Two bosons and an impurity in a one-dimensional trap

Two identical bosons A of mass 2 and an atom B of mass 1 move on a continuous line, each in a harmonic trap with ħ = ω = 1. Pairs repel by gδ(x − x′), with g(AA) = 5 and g(AB) = 1. E is the lowest level of even parity of the internal motion, without the centre of mass's ½.

Bounds are rounded outwards (lower ones down, upper ones up). Gaps come from the printed numbers.

In mass-scaled coordinates this is a plane oscillator, where a pair of reduced mass μ makes a δ line of strength γ = g√μ: 5√1 = 5.0000 for AA and 1√(2/3) = 0.81650 for AB. Each ordering fills a wedge of angle φ, with cos²φ = 1 × (2/3)/2² = 1/6 (65.905°) for AAB and cos²φ = (2/3) × (2/3)/1² = 4/9 (48.190°) for ABA. Free levels are 1, 3, 3, 5, 5, 5, 7, 7, …, and hard cores on all three pairs give 1 + 180°/65.905° in AAB, so 1 ≤ E ≤ 3.732.

In the free state with (0, 0) quanta along and across AA, √π V = 5.0000 + 2 × 0.81650 ≈ 6.633, so first order estimates 1 + 6.633/√π = 4.742, beyond even the hard-core value.

Weinstein weakens each line by letting it act on only n Hermite modes. With G their free resolvent, each negative eigenvalue of 1/γ + G(ε) is a level lifted above ε. Take ε = 2.16 and the mode exp(−x²/2), which leaves 1.66 for the motion across. On one line G = Γ(−0.58)/2Γ(−0.08) = 0.1382. Between lines √π G = Σⱼ C(2j, j) 4⁻ʲ cos²ʲφ/(2j + 1 − ε):
AA and AB: −1/1.16 + (1/12)/0.84 + (1/96)/2.84 + (5/3456)/4.84 + 0.000211/6.84 + …, so the whole series gives G = −0.4281
AB and the other AB: −1/1.16 + (2/9)/0.84 + (2/27)/2.84 + (20/729)/4.84 + (70/6561)/6.84 + …, so G = −0.3179.
On AA and the normalized sum of the AB modes (whose coupling to AA gains √2), 1/γ + G = [[0.2000 + 0.1382, −0.6054], [−0.6054, 1.2247 + 0.1382 − 0.3179]], with eigenvalues −0.0094 and 1.39. Of one free level under 2.16, none can stay, so E ≥ 2.16. At 2.21, [[0.382, −0.572], [−0.572, 1.118]] lifts zero of one, too few.

Rayleigh–Ritz with polynomials in each wedge's polar coordinates gives upper bounds. Gaps are relative to the shift from 1, about 1.42.
n | trial functions | lower | upper | gap | time
1 | 6 | 2.16 | 2.46 | 21% | 80 ms
2 | 15 | 2.396 | 2.425 | 2.0% | 80 ms
4 | 45 | 2.4187 | 2.4237 | 0.35% | 0.10 s
8 | 91 | 2.4224 | 2.4237 | 0.092% | 0.14 s
16 | 191 | 2.42329 | 2.42367 | 0.027% | 0.25 s
32 | 305 | 2.42354 | 2.42367 | 0.0092% | 0.58 s
So 2.42354 ≤ E ≤ 2.42367. Eight modes give 1.634 without AA (whose trial ⟨V⟩ is 0.168) and 1.796 without AB (whose trial ⟨V⟩ is 0.470).

The same methods enclose the other low levels of this symmetry.
level | free | bounds (lower at n = 8) | all cores hard
second | 3 | [3.866345, 3.866348] | 1 + 180°/48.190° ≈ 4.735 in ABA
third | 3 | [4.2917, 4.2953] | 3 + 180°/65.905° ≈ 5.731 in AAB
fourth | 5 | [5.739977, 5.739980] | 1 + 360°/65.905° ≈ 6.462 in AAB
fifth | 5 | [5.871581, 5.871585] | 3 + 180°/48.190° ≈ 6.735 in ABA
sixth | 5 | [6.1951, 6.2017] | 5 + 180°/65.905° ≈ 7.731 in AAB

Scaling all couplings:
g(AA), g(AB) | lower at n = 16 | upper
0.5, 0.1 | 1.3203018 | 1.3203113
2.5, 0.5 | 2.00761 | 2.00784
10, 2 | 2.87826 | 2.87863
50, 10 | 3.570680 | 3.570727